Ground-state positivity for a compass model in a field on a star with three arms

Each site has a spin ½ with Pauli matrices X, Y, Z, and a string is a product of these. Without a trial state, bound ⟨O⟩ from below in every ground state, for
  (a) H = 4Y₁Y₂ + 4X₁X₃ + 4Z₁Z₄ − Z₁ − 2Z₂ − 2Z₃ − 2Z₄
    O = Z₃
  (b) H = −2Y₁Y₂ + X₁X₃ + 3Z₁Z₄ − 2X₁ − X₂ − X₃ − 2X₄
    O = X₄
  (c) H = 3Z₁Z₂ + 3Y₁Y₃ + 3X₁X₄ − 2Z₁ − 2Z₂ − 2Z₃ − 2Z₄
    O = Z₄
  (d) H = −3X₁X₂ − 3Z₁Z₃ − 3Y₁Y₄ − X₁ − 2X₂ − 2X₃ − 2X₄
    O = Y₁Y₄

Lower bounds are rounded down. Percentages come from the rounded numbers as printed.

(a) No operator A can lower a ground state's energy E₀, so ⟨A†[H, A]⟩ = ⟨A†(H − E₀)A⟩ ≥ 0. Write Re for the Hermitian part. Squares have nonnegative means in any state. Take
  A₁ = 7X₃ + 3iY₃
    [H, A₁] = −24X₁Z₃ − 28iY₃ − 12X₃
    Re(A₁†[H, A₁]) = −168 − 72X₁X₃ + 232Z₃
  A₂ = 9Z₃ + 5X₁X₃ + 10iX₁Y₃
    A₂†A₂ = 206 + 180X₁X₃ − 100Z₃
Let W = 5Re(A₁†[H, A₁]) + 2A₂†A₂, and compare it with O term by term:
operator | coefficient in W | in 960·O
Z₃ | 5·232 + 2·(−100) = 960 | 960
X₁X₃ | 5·(−72) + 2·180 = 0 | 0
1 | 5·(−168) + 2·206 = −428 | 0
So 960·O = W + 428. As ⟨W⟩ ≥ 0, ⟨O⟩ ≥ 107/240 ≥ 0.4458.

Numerically (uncertified) the mean is 0.831, of which the bound proves 54%.

(b) Take
  A₁ = 7Z₄ − 4iY₄
    [H, A₁] = −24Z₁X₄ + 28iY₄ − 16Z₄
    Re(A₁†[H, A₁]) = −224 − 96Z₁Z₄ + 260X₄
  A₂ = 6 + 8Z₁Z₄ − 5iZ₁Y₄
    A₂†A₂ = 125 + 96Z₁Z₄ − 80X₄
Let W = Re(A₁†[H, A₁]) + A₂†A₂:
operator | in W | in 180·O
X₄ | 260 − 80 = 180 | 180
Z₁Z₄ | −96 + 96 = 0 | 0
1 | −224 + 125 = −99 | 0
So 180·O = W + 99. Thus ⟨O⟩ ≥ 0.55.

Numerically the mean is 0.781, of which the bound proves 70%.

(c) Take
  A₁ = 7X₄ + 4iY₄
    [H, A₁] = −24X₁Z₄ − 28iY₄ − 16X₄
    Re(A₁†[H, A₁]) = −224 − 96X₁X₄ + 260Z₄
  A₂ = 6Z₄ + 5X₁X₄ + 8iX₁Y₄
    A₂†A₂ = 125 + 96X₁X₄ − 80Z₄
Let W = Re(A₁†[H, A₁]) + A₂†A₂:
operator | in W | in 180·O
Z₄ | 260 − 80 = 180 | 180
X₁X₄ | −96 + 96 = 0 | 0
1 | −224 + 125 = −99 | 0
So 180·O = W + 99. Thus ⟨O⟩ ≥ 0.55.

Numerically the mean is 0.789, of which the bound proves 70%.

(d) A commutator with H has mean 0 in any eigenstate. Take
  A₁ = 5X₄ − 2iY₁Z₄
    [H, A₁] = −12Z₁X₂Z₄ + 12X₁Z₃Z₄ + 30iY₁Z₄ − 12X₄ − 4Z₁Z₄ + 8Y₁Y₄
    Re(A₁†[H, A₁]) = −120 + 24X₁X₂ + 24Z₁Z₃ + 174Y₁Y₄ + 8X₁ + 16X₄
  A₂ = 8 − 6X₁X₂ − 6Z₁Z₃ − 2X₁ + 3iY₁Z₄
    A₂†A₂ = 149 − 96X₁X₂ − 96Z₁Z₃ − 32X₁ + 24X₂ + 36Z₁X₂Z₄ − 36X₁Z₃Z₄ + 12Z₁Z₄
  i[H, Y₁Z₄]/2 = 3Z₁X₂Z₄ − 3X₁Z₃Z₄ + 3X₄ + Z₁Z₄ − 2Y₁Y₄, whose mean is 0
Let W = 4Re(A₁†[H, A₁]) + A₂†A₂ − 12(i[H, Y₁Z₄]/2):
operator | in W | in 720·O
Y₁Y₄ | 4·174 − 12·(−2) = 720 | 720
X₁X₂ | 4·24 − 96 = 0 | 0
Z₁Z₃ | 4·24 − 96 = 0 | 0
X₁ | 4·8 − 32 = 0 | 0
X₄ | 4·16 − 12·3 = 28 | 0
X₂ | 24 | 0
Z₁X₂Z₄ | 36 − 12·3 = 0 | 0
X₁Z₃Z₄ | −36 − 12·(−3) = 0 | 0
Z₁Z₄ | 12 − 12 = 0 | 0
1 | 4·(−120) + 149 = −331 | 0
So 720·O = W + 331 − 28X₄ − 24X₂. As ⟨W⟩ ≥ 0 and no string's mean exceeds 1 in size, ⟨O⟩ ≥ (331 − 28 − 24)/720 = 0.3875.

Numerically the mean is 0.408, of which the bound proves 95%.